Four spinless fermions on a ring with a sideways force

Four spinless fermions (ħ = m = 1) move in the continuum on a ring of circumference 10, with −5 ≤ x ≤ 5, in the potential v(x) = −0.2 cos(πx/5). They have the softened dipolar repulsion w(r) = 2/(r² + 0.5625)^(3/2) along the chord r = (10/π)|sin(πΔx/10)|. E is the lowest level without flux. What does a flux Φ of half a quantum do?

Bounds, including those on w and one-particle levels, are rounded outwards (lower ones down, upper ones up). Gaps come from the printed numbers.

The lowest one-particle levels are:
Φ | orbital | free wavenumber | energy to first order in v | certified at least
0 | 1 | 0 | 0 + 0 | −0.077
0 | 2, 3 | ±(1/5)π | 0.197 + 0 ± 0 | 0.180, 0.256
0 | 4, 5 | ±(2/5)π | 0.790 + 0 ± 0 | 0.796, 0.796
0 | 6, 7 | ±(3/5)π | 1.777 + 0 ± 0 | 1.779, 1.779
½ | 1, 2 | ±(1/10)π | 0.049 + 0 ± 0.100 | −0.071, 0.117
½ | 3, 4 | ±(3/10)π | 0.444 + 0 ± 0 | 0.451, 0.462
½ | 5, 6 | ±(1/2)π | 1.234 + 0 ± 0 | 1.237, 1.237
Dropping w gives E ≥ −0.077 + 0.180 + 0.256 + 0.796 = 1.155, and w ≥ w(10/π) ≥ 0.057 for each of six pairs raises that to 1.497.

A preliminary trial state gives E ≤ 2.49. Bazley's inequality w ≥ P[P(w + c)⁻¹P]⁻¹P − c holds for any projection P and shift c > 0. If P keeps the orbital products with energy under the cutoff 2.49 + 6c, all others stay at or above 2.49, and a finite matrix gives the bound. Projected singly, the pairs in the orbitals (1,2,3,4), even or odd under exchange, would trade means for harmonic means:
pair | number | ⟨w⟩ | 1/⟨1/(w + 0.05)⟩ − 0.05
(1,2) odd | 1 | 0.776 − 0.568 ≈ 0.208 | 0.111
(1,3) odd | 1 | 0.460 − 0.309 ≈ 0.151 | 0.092
(1,4) odd | 1 | 0.689 − 0.389 ≈ 0.300 | 0.145
(2,3) odd | 1 | 0.523 − 0.274 ≈ 0.249 | 0.124
(2,4) odd | 1 | 0.723 − 0.438 ≈ 0.285 | 0.118
(3,4) odd | 1 | 0.771 − 0.501 ≈ 0.270 | 0.120
First order is about 1.155 + 0.208 + 0.151 + 0.300 + 0.249 + 0.285 + 0.270 ≈ 2.618. The cutoff 2.79 keeps 15 states and gives 2.230.

Rayleigh–Ritz gives upper bounds, and gaps are relative to w's effect, 1.31.
c | cutoff | states | lower | upper | gap | time
0.05 | 2.79 | 15 | 2.23 | 2.55 | 24% | 40 ms
0.3 | 4.29 | 40 | 2.36 | 2.53 | 13% | 40 ms
0.7 | 6.69 | 115 | 2.433 | 2.483 | 3.8% | 50 ms
1.5 | 11.49 | 414 | 2.4625 | 2.4702 | 0.59% | 0.13 s
3 | 20.49 | 1512 | 2.46792 | 2.46867 | 0.057% | 1.5 s
So 2.46792 ≤ E ≤ 2.46867.

The same method encloses the other state.
state | bound without w | main orbitals and weight | lower | upper | minus E
lowest level at Φ = ½ | 0.959 | (1,2,3,4), 95% | 2.27097 | 2.27174 | [−0.19770, −0.19618]
The flux lowers the ground state by between 0.19618 and 0.19770.

Other repulsions give:
w | ground state at Φ = 0 | at Φ = ½ | shift
0.2/(r² + 0.5625)^(3/2) | [1.30095, 1.30117] | [1.10524, 1.10546] | [−0.19593, −0.19549]
0.5/(r² + 0.5625)^(3/2) | [1.50974, 1.51068] | [1.31362, 1.31455] | [−0.19706, −0.19519]
1/(r² + 0.5625)^(3/2) | [1.8423, 1.8447] | [1.6458, 1.6481] | [−0.1989, −0.1942]
3/(r² + 0.5625)^(3/2) | [3.0463, 3.0540] | [2.8492, 2.8569] | [−0.2048, −0.1894]